24 + 8 unequal charges on the sphere S² with the Gaussian core exp(−3r²)

32 classical particles lie on the unit sphere in ℝ³: 24 of kind A with charge q = 1 and 8 of kind B with charge q = 3. A pair at chord distance r has the energy qq′ times exp(−3r²). Enclose the lowest total energy E₀.

Bounds are rounded outwards (lower ones down, upper ones up). Unless stated otherwise, gaps come from the printed bounds, and shares of the gap are rounded so that they add up.

With t = x·y = 1 − r²/2, two unit charges have f(t) = exp(6t − 6). The zonal polynomials of S² are P₁ = t, P₂ = (3t² − 1)/2, P₃ = (5t³ − 3t)/2, P₄ = (35t⁴ − 30t² + 3)/8, … By the addition theorem, Σ_ij z_i z_j P_k(t_ij) ≥ 0 for any weights z.

First take z = q. Then any h = Σ c_k P_k ≤ f with c₁, c₂, … ≥ 0 gives E₀ ≥ [2304c₀ − 96h(1)]/2, as Σq = 48 and Σq² = 96. That is the Delsarte–Yudin problem for M = 24 equal particles. If their low multipoles vanished, a particle's partners would have Σ t^j = M⟨t^j⟩ − 1, with the uniform average ⟨t^j⟩, that is −1, 7, −1, 3.8, −1, 2.4286, … The best h of degree m touches f at the nodes t of their Gauss or Radau rule, with weights w, and proves 48 Σ w f. The table skips some m, and uses the unrounded t and w.
m | t (w) | f(t) | lower bound
1 | −1/23 (23) | 0.001910 | 2.1
2 | −1 (5.71), 3/11 (17.29) | 6.144×10⁻⁶, 0.01273 | 10.5
3 | −3/5 (11.36), 1/2 (11.64) | 6.773×10⁻⁵, 0.04979 | 27.8
4 | −1 (2.5), −1/3 (11.57), 3/5 (8.93) | 6.144×10⁻⁶, 0.0003355, 0.09072 | 39.0
5 | −0.792 (6.14), −0.076 (9.94), 0.668 (6.91) | 2.134×10⁻⁵, 0.001575, 0.1365 | 46.04
7 | −0.891 (3.3), −0.465 (6.62), 0.146 (7.55), 0.710 (5.52) | 1.182×10⁻⁵, 0.0001523, 0.005940, 0.1758 | 48.80

A single h touches f at the same t for all pairs, whatever their charges. Instead give pairs of the kinds a and b their own h_ab = c_ab + Σ G_k[a, b] P_k ≤ f. If the matrices G_k are positive semidefinite, each multipole term T_k = ½ Σ_ij q_i q_j G_k[a_i, a_j] P_k(t_ij) is nonnegative, and E is a constant plus Σ_pairs qq′(f − h_ab) + Σ T_k. A certificate of degree 4, checked in interval arithmetic, is
h_AA = 0.0585 + 0.171 P₁ + 0.1872 P₂ + 0.1464 P₃ + 0.0717 P₄
h_AB = 0.0554 + 0.1471 P₁ + 0.1576 P₂ + 0.1124 P₃ + 0.0465 P₄
h_BB = 0.0503 + 0.1266 P₁ + 0.1327 P₂ + 0.0876 P₃ + 0.0312 P₄
The G_k pass an exact positivity test, with determinants 1.0×10⁻⁵, 3.7×10⁻⁶, 0.00019, 7.5×10⁻⁵. The constant is qq′c_ab for each pair, less ½q² Σ_k G_k[a, a] for each particle:
E₀ ≥ 276 × 0.0585 + 576 × 0.0554 + 252 × 0.0503 − 12 × 0.5763 − 36 × 0.3781 = 40.2048.

Semidefinite programs give the best certificates. The middle columns are the dual optimum's nearest shell with at least 0.05 partners, as t (partners), and are uncertified.
degree | A around A | A around B | B around B | lower bound | seconds
1 | −0.007 (23) | −0.044 (24) | −0.081 (7) | 2.1 | 0.05
2 | 0.323 (17.87) | 0.272 (17.27) | 0.221 (5.61) | 10.8 | 0.08
4 | 0.675 (10.35) | 0.59 (7.32) | 0.517 (3.77) | 40.3 | 0.1
7 | 0.831 (5.97) | 0.646 (3.52) | 0.586 (3.8) | 50.536 | 0.2
10 | 0.865 (4.39) | 0.644 (2.45) | 0.598 (4.08) | 50.911 | 0.3
16 | 0.87 (3.94) | 0.652 (2.38) | 0.596 (4.09) | 50.917 | 0.7
24 | 0.881 (3.02) | 0.658 (2.33) | 0.596 (4.09) | 50.923 | 1.2

The best of 800 numerical descents (point group Cs) has its nearest pairs in these ranges (up to four in a row).
pairs | t (partners) | energy of all such pairs
A around A | 0.93 to 0.55 (7.75), 0.49 to 0.15 (5.5), 0.07 to −0.55 (7.25), −0.62 to −0.83 (1.83) | 27.4771
A around B | 0.72 to 0.65 (3), 0.43 to −0.18 (9.63), −0.34 to −0.38 (1), −0.45 to −1 (10.38) | 12.6645
B around B | 0.61 to 0.56 (3.5), −0.07 (0.5), −0.13 to −0.14 (1.25), −0.28 to −0.29 (1) | 10.9770
So 50.923 ≤ E₀ ≤ 51.119. Relative to the correlation energy (the 40.88 saved over random positions), the gap is 5.7% with a single h of degree 7, and with matrices 120% at degree 1, 99% at 2, 26% at 4, 1.4% at 7, 0.51% at 10, 0.49% at 16 and 0.48% at 24.

From unrounded values, the last gap comes from f − h on AB pairs (30%), T₃ (11%), f − h on BB pairs (11%), T₉ (9%) and other terms, each no larger (39% in all). In the degree-24 certificate, the top eigenvectors of G₁, G₂, …, times the charges, weight a B 2.7, 2.64, 2.52, 2.28, 1.88, 1.12, 0.07, −1.07 times as much as an A, against the charge ratio 3.